Proving Temple's hypothesis for ¹Σ⁺, ³Σ⁺ and ³Π in BHeH⁶⁺ (line, R = 1 bohr)

Two electrons move in the continuum around fixed nuclei: B, H and He lie on a line in that order, with spacing R, where R = 1. In atomic units Ĥ = h₁ + h₂ + 1/r₁₂, with h = −∇²/2 − 5/r_B − 1/r_H − 2/r_He. Energies omit the nuclear repulsion, 2/1 + 5/1 + 10/2 = 12. The point group is C∞v, of whose rotations about the z axis only multiples of 45° are used to sort the states. In each of the sectors ¹Σ⁺ (totally symmetric), ³Σ⁺ and ³Π (transforming like x), the levels are E₀ ≤ E₁ ≤ …, with each multiplet counted once. How much repulsion must a bound on E₁ keep for Temple's inequality to bound E₀?

Bounds are rounded outwards (lower ones and ρ down, upper ones up). Gaps and widths come from the printed numbers, and the gaps are rounded up.

For a normalized ψ of K symmetrized correlated Gaussians, λ = ⟨Ĥ⟩ is an upper bound and r = (Ĥ − λ)ψ is the residual. If λ < ρ ≤ E₁, then (Ĥ − E₀)(Ĥ − ρ) ≥ 0, which gives Temple's E₀ ≥ λ − ‖r‖²/(ρ − λ). Even with half its kinetic energy, h is certified to stay above −30. So with T the electrons' kinetic energy and any s > 0, Ĥ + c ≥ (T + s)/2 for c = 60 + s/2. Dividing the product by Ĥ + c discounts the residual's short wavelengths, and gives the weighted bound E₀ ≥ λ − μ(ρ + c)/(ρ − λ) for a certified μ ≥ 2⟨r|(T + s)⁻¹|r⟩. Both norms are rounded up far enough to cover the rounding of λ.

The states of h below −1.5 are counted by the eigenvalues above 1 of its Birman–Schwinger kernel. Expanding that in 1950 Sturmians, with a bound on the rest, shows that eigenvalue number 31 is at most 0.98, so there are only 30: 10×σ + 6×π + 3×δ + φ. Gaussian orbitals |i⟩ approximate those, and 4×σ + 2×π more, marked °, allow for correlation. Bounds on their residuals prove h ≥ Σ eᵢ|i⟩⟨i| − 1.5(1 − P), where P projects on all 38. These are the main ones used below, with their radius about the centre of charge, their mean inverse distance from each kind of centre (which shows where they sit) and their e:

orbital | √⟨r²⟩ | ⟨1/r_B⟩ | ⟨1/r_H⟩ | ⟨1/r_He⟩ | e
1σ | 0.705 | 4.99 | 1.01 | 0.50 | −14.513
2σ | 0.954 | 1.04 | 1.78 | 1.18 | −6.401
1π | 1.12 | 1.29 | 0.90 | 0.52 | −4.959
3σ | 1.36 | 0.89 | 1.09 | 1.77 | −4.904
4σ | 1.5 | 1.32 | 0.64 | 0.42 | −4.515
2π | 1.6 | 0.70 | 0.81 | 0.75 | −3.314
5σ | 1.9 | 0.66 | 0.89 | 0.59 | −3.062
6σ | 1.8 | 0.76 | 0.77 | 0.88 | −2.553
3π | 2.3 | 0.63 | 0.53 | 0.38 | −2.544
4π | 2.3 | 0.54 | 0.55 | 0.60 | −2.161
5π | 3.0 | 0.43 | 0.46 | 0.42 | −1.880
10σ | 3.5 | 0.42 | 0.42 | 0.48 | −1.541
7π° | 1.5 | 1.82 | 1.04 | 0.55 | −0.583
8π° | 1.8 | 1.76 | 0.90 | 0.48 | −0.071
14σ° | 1.6 | 3.50 | 0.99 | 1.24 | 0.303

Without repulsion a configuration has its bare energy, the sum of its e. A state with an electron outside P is only known to lie above −14.513 − 1.5 = −16.013, a ceiling on every bound from these orbitals. Bazley's projection restores part of the repulsion: by Cauchy–Schwarz, 1/r₁₂ is at least the operator that is (Q r₁₂ Q)⁻¹ on a set Q of configurations and 0 elsewhere, so that replacement lowers every level. A bound is set either by an eigenvalue of the matrix inside Q or by something left outside. Q starts from the lowest two configurations. Each later step adds the lowest one outside if that holds the bound down, and otherwise the one that gains most at that step. The first few give a certificate: with their bare energies D on a diagonal and a rounded matrix M ≥ Q r₁₂ Q, completing squares in D + M⁻¹ − x leaves as many negative ones as there are eigenvalues below x. That is done with the exact M⁻¹ and shown rounded, without terms under 0.0005, and rounding M and x can leave it a little below the table's row for the same configurations. The conclusions use each table's last row, and not these short certificates. Each table also shows how far below λ the two bounds on E₀ fall with that ρ, rounded up.

¹Σ⁺ has 14·15/2 (σ⊗σ) + 8·9/2 (π⊗π) + 3·4/2 (δ⊗δ) + 1·2/2 (φ⊗φ) = 148 configurations. With K = 128 (14 s), λ = −26.0564262, ‖r‖² = 3.18, s = 20, c = 70 and μ = 2.18×10⁻⁶.

added to Q | its bare energy | ρ set by | ρ | ρ − λ | Temple gap | weighted gap
nothing |  | 1σ 2σ | −20.914 | 5.1424262 | 0.619 | 0.0000209
(1σ)² | −14.513 − 14.513 = −29.026 | 1σ 2σ | −20.914 | 5.1424262 | 0.619 | 0.0000209
1σ 2σ | −14.513 − 6.401 = −20.914 | Q's matrix | −20.122 | 5.9344262 | 0.536 | 0.0000184
1σ 3σ | −14.513 − 4.904 = −19.417 | Q's matrix | −20.075 | 5.9814262 | 0.532 | 0.0000182
1σ 14σ° | −14.513 + 0.303 = −14.210 | Q's matrix | −20.068 | 5.9884262 | 0.532 | 0.0000182
1σ 6σ | −14.513 − 2.553 = −17.066 | Q's matrix | −20.058 | 5.9984262 | 0.531 | 0.0000182
1σ 10σ | −14.513 − 1.541 = −16.054 | Q's matrix | −20.052 | 6.0044262 | 0.530 | 0.0000182
all 148 |  | Q's matrix | −20.015 | 6.0414262 | 0.527 | 0.0000181

Dropping the repulsion already gives ρ > λ. For the first three, with x = −20.076:

rows of M | rows of M⁻¹, to four decimals | diagonal of D + M⁻¹ − x
0.439  −0.073  −0.042 | 2.3164  0.1705  0.1059 | −6.6336
−0.073  1.279  −0.463 | 0.1705  0.8819  0.2495 | 0.0439
−0.042  −0.463  1.665 | 0.1059  0.2495  0.6727 | 1.3317

The quadratic form is about −6.634(v₁ − 0.026v₂ − 0.016v₃)² + 1.333(v₃ + 0.189v₂)² + 0.0006v₂². Outside Q nothing is below 1σ 4σ at −19.028, so E₁ ≥ −20.076, against the table's −20.075.

³Σ⁺ has 14·13/2 (σ⊗σ) + 8·7/2 (π⊗π) + 3·2/2 (δ⊗δ) = 122 configurations. With K = 256 (42 s), λ = −20.061411, ‖r‖² = 2.62, s = 20, c = 70 and μ = 9.84×10⁻⁶.

added to Q | its bare energy | ρ set by | ρ | ρ − λ | Temple gap | weighted gap
nothing |  | 1σ 3σ | −19.417 | 0.644411 | 4.07 | 0.000773
1σ 2σ | −14.513 − 6.401 = −20.914 | 1σ 3σ | −19.417 | 0.644411 | 4.07 | 0.000773
1σ 3σ | −14.513 − 4.904 = −19.417 | 1σ 4σ | −19.028 | 1.033411 | 2.54 | 0.000486
1σ 4σ | −14.513 − 4.515 = −19.028 | Q's matrix | −18.738 | 1.323411 | 1.98 | 0.000382
1σ 6σ | −14.513 − 2.553 = −17.066 | Q's matrix | −18.711 | 1.350411 | 1.95 | 0.000374
1σ 14σ° | −14.513 + 0.303 = −14.210 | Q's matrix | −18.702 | 1.359411 | 1.93 | 0.000372
1σ 10σ | −14.513 − 1.541 = −16.054 | Q's matrix | −18.691 | 1.370411 | 1.92 | 0.000369
all 122 |  | Q's matrix | −18.645 | 1.416411 | 1.85 | 0.000357

Dropping the repulsion already gives ρ > λ. For the first three, with x = −18.739:

rows of M | rows of M⁻¹, to four decimals | diagonal of D + M⁻¹ − x
1.309  −0.435  −0.009 | 0.8361  0.2166  0.0254 | −1.3389
−0.435  1.691  −0.100 | 0.2166  0.6505  0.0583 | −0.0275
−0.009  −0.100  1.149 | 0.0254  0.0583  0.8756 | 0.5866

The quadratic form is about −1.339(v₁ − 0.162v₂ − 0.019v₃)² + 0.587(v₃ + 0.106v₂)² + 0.0009v₂². Outside Q nothing is below 1σ 5σ at −17.575, so E₁ ≥ −18.739, against the table's −18.738.

³Π has 14·8 (σ⊗π) + 8·3 (π⊗δ) + 3·1 (δ⊗φ) = 139 configurations. With K = 256 (64 s), λ = −18.377806, ‖r‖² = 2.85, s = 20, c = 70 and μ = 1.52×10⁻⁵. This ψ also reaches ³Φ, which Bazley's bound puts above −16.013.

added to Q | its bare energy | ρ set by | ρ | ρ − λ | Temple gap | weighted gap
nothing |  | 1σ 2π | −17.827 | 0.550806 | 5.18 | 0.001440
1σ 1π | −14.513 − 4.959 = −19.472 | 1σ 2π | −17.827 | 0.550806 | 5.18 | 0.001440
1σ 2π | −14.513 − 3.314 = −17.827 | Q's matrix | −17.246 | 1.131806 | 2.52 | 0.000709
1σ 4π | −14.513 − 2.161 = −16.674 | Q's matrix | −17.232 | 1.145806 | 2.49 | 0.000701
1σ 7π° | −14.513 − 0.583 = −15.096 | Q's matrix | −17.219 | 1.158806 | 2.46 | 0.000693
1σ 5π | −14.513 − 1.880 = −16.393 | Q's matrix | −17.202 | 1.175806 | 2.43 | 0.000683
1σ 8π° | −14.513 − 0.071 = −14.584 | Q's matrix | −17.199 | 1.178806 | 2.42 | 0.000681
all 139 |  | Q's matrix | −17.188 | 1.189806 | 2.40 | 0.000675

Dropping the repulsion already gives ρ > λ. For the first three, with x = −17.234:

rows of M | rows of M⁻¹, to four decimals | diagonal of D + M⁻¹ − x
1.041  −0.215  −0.060 | 0.9897  0.1280  0.0460 | −1.2483
−0.215  1.800  −0.384 | 0.1280  0.5921  0.0997 | −0.0009
−0.060  −0.384  2.358 | 0.0460  0.0997  0.4415 | 1.0015

The quadratic form is about −1.248(v₁ − 0.103v₂ − 0.037v₃)² + 1.003(v₃ + 0.104v₂)² + 0.0014v₂². Outside Q nothing is below 1σ 3π at −17.057, so E₁ ≥ −17.234, against the table's −17.232.

Below, E₀ is enclosed by λ and the smallest gap. Separate Ritz calculations bound E₁ from above. The width of E₀'s enclosure is given relative to the ionization energy (the ion's ground energy, from a separate trial function, less this level's upper bound: −14.509 + 26.056 = 11.547 for ¹Σ⁺, −14.509 + 20.061 = 5.552 for ³Σ⁺, −14.509 + 18.377 = 3.868 for ³Π).

sector | leading configurations of E₀ → E₁ (uncertified) | E₀ | width | E₁ | E₁ − E₀
¹Σ⁺ | (1σ)² (98%) → 1σ 2σ (92%) | [−26.0564443, −26.0564262] | 0.00016% | [−20.015, −19.986] | [6.041, 6.071]
³Σ⁺ | 1σ 2σ (96%) → 1σ 3σ (93%) | [−20.061768, −20.061411] | 0.0064% | [−18.645, −18.619] | [1.416, 1.443]
³Π | 1σ 1π (96%) → 1σ 2π (94%) | [−18.378481, −18.377806] | 0.017% | [−17.188, −17.164] | [1.189, 1.215]

The second Ritz value of ψ's Gaussians, −19.864 in ¹Σ⁺, is above E₁ and would be a false ρ. The lowest triplet is ³Σ⁺, as the same methods give ³Π ≥ −18.378481, ³Δ ≥ −16.713 and at least −16.013 in every other sector.